Ground-state energy in the plane of matter with the screened vortex repulsion K₀(2r)

Identical classical particles lie in the plane at mean density 1, with the pair energy v(r) = K₀(2r). Bound e₀, the infimum of the energy per particle e over all periodic configurations, with any cell and any number of particles in it.

Bounds are rounded outwards (lower ones down, upper ones up). Gaps come from the printed bounds.

The potential is a mixture of Gaussians, v = ∫ exp(−τr²) dμ with dμ = exp(−1/τ) dτ/(2τ). Each is positive and has a positive transform, so it contributes at least the larger of 0 and [(π/τ) − 1]/2. So split v at τ = π into the narrow part s and the wide part w, with ŵ(k) = ∫₀^π (π/τ) exp(−π²k²/τ) dμ. Poisson summation gives
e = b + ½ Σ n s(r) + ½ Σ m ŵ(k),
where n is the mean number of partners at distance r, m ≥ 0 is the Bragg intensity at |k| > 0 (1 for each reciprocal vector of a lattice), and transforms use exp(−2πik·x). Both sums are nonnegative, as in Onsager's argument, so e₀ ≥ b = [ŵ(0) − w(0)]/2 ≈ (1.1425617 − 0.4310919)/2, which rounds down to 0.355734.

Crystals, with both sums taken over all shells and their tails bounded:
crystal | first two r (n) | ½ Σ n s | first two k (m) | ½ Σ m ŵ | e, at most
triangular | 1.075 (6), 1.861 (6) | 0.00685 | 1.075 (6), 1.861 (6) | 0.00735 | 0.36994
square | 1 (4), 1.414 (4) | 0.00860 | 1 (4), 1.414 (4) | 0.00929 | 0.37363
honeycomb | 0.877 (3), 1.52 (6) | 0.016304 | 0.76 (1.5), 1.316 (6) | 0.021704 | 0.39375
kagome | 0.931 (4), 1.612 (4) | 0.014496 | 0.62 (0.67), 1.075 (0.67) | 0.026187 | 0.39642
Carried to more digits, the first has e ≤ 0.369938326772.

The sums can't both be small. For any radial Schwartz function g, Σ n g(r) − Σ m ĝ(k) = ĝ(0) − g(0), so g ≤ s and ĝ ≥ −ŵ give Cohn and Kumar's bound e₀ ≥ b + [ĝ(0) − g(0)]/2. One shell, the same in r and k, satisfies this identity for every cubic in x = πr² times e⁻ˣ if 2x² − 9x + 6 = 0 and n = m = eˣ/(2x − 1). The larger root is x = 3.686, so r = 1.0832 and n = 6.260. A cubic can thus gain at most (6.260/2)(0.002124 + 0.002277), which rounds up to 0.0138. With x = πr² and y = πk², the transform takes x, x², x³ times e⁻ˣ to 1 − y, 2 − 4y + y², 6 − 18y + 9y² − y³ times e⁻ʸ. So
g = (−0.01834 + 0.01308x + 0.02113x² − 0.004641x³) e⁻ˣ has
ĝ = (0.009154 − 0.014062y − 0.020639y² + 0.004641y³) e⁻ʸ.
Interval arithmetic proves both inequalities for this pair, which gains 0.013747: e₀ ≥ 0.36948.

Optimized polynomials, verified in the same way. Gaps are relative to the upper bound. The shells (uncertified) are the first with a weight over 0.001 in the relaxed optimum, the cheapest n, m ≥ 0 that obey Poisson's formula to that degree. No configuration need have them.
degree | r (n) | k (m) | lower bound | gap | seconds
3 | 1.083 (6.26) | 1.083 (6.26) | 0.369508 | 0.12% | 0.07
7 | 1.075 (6.03), 1.92 (9.31) | 1.075 (6.03), 1.92 (9.31) | 0.3698957 | 0.012% | 0.1
11 | 1.075 (6.01), 1.884 (7.32) | 1.075 (6.01), 1.884 (7.32) | 0.3699254 | 0.0035% | 0.1
19 | 1.075 (6), 1.861 (6) | 1.075 (6), 1.861 (6) | 0.369938299 | 7.5×10⁻⁶% | 0.2
31 | 1.075 (6), 1.861 (6) | 1.075 (6), 1.861 (6) | 0.369938326709 | 1.7×10⁻⁸% | 0.4
So 0.369938326709 ≤ e₀ ≤ 0.369938326772.

With the g of degree 31, Σ n (s − g) is at most twice the gap of 6.3×10⁻¹¹ in any configuration at least as good as the best crystal here. For r ≤ 0.85, s − g ≥ 0.006, so a particle averages at most 2.1×10⁻⁸ partners there, where an ideal gas has 2.3. For r ≤ 0.95, s − g ≥ 0.0012, so a particle averages at most 1.1×10⁻⁷ partners there, where an ideal gas has 2.8. For 1.25 ≤ r ≤ 1.55, s − g ≥ 0.00023, so a particle averages at most 5.5×10⁻⁷ partners there, where an ideal gas has 2.6.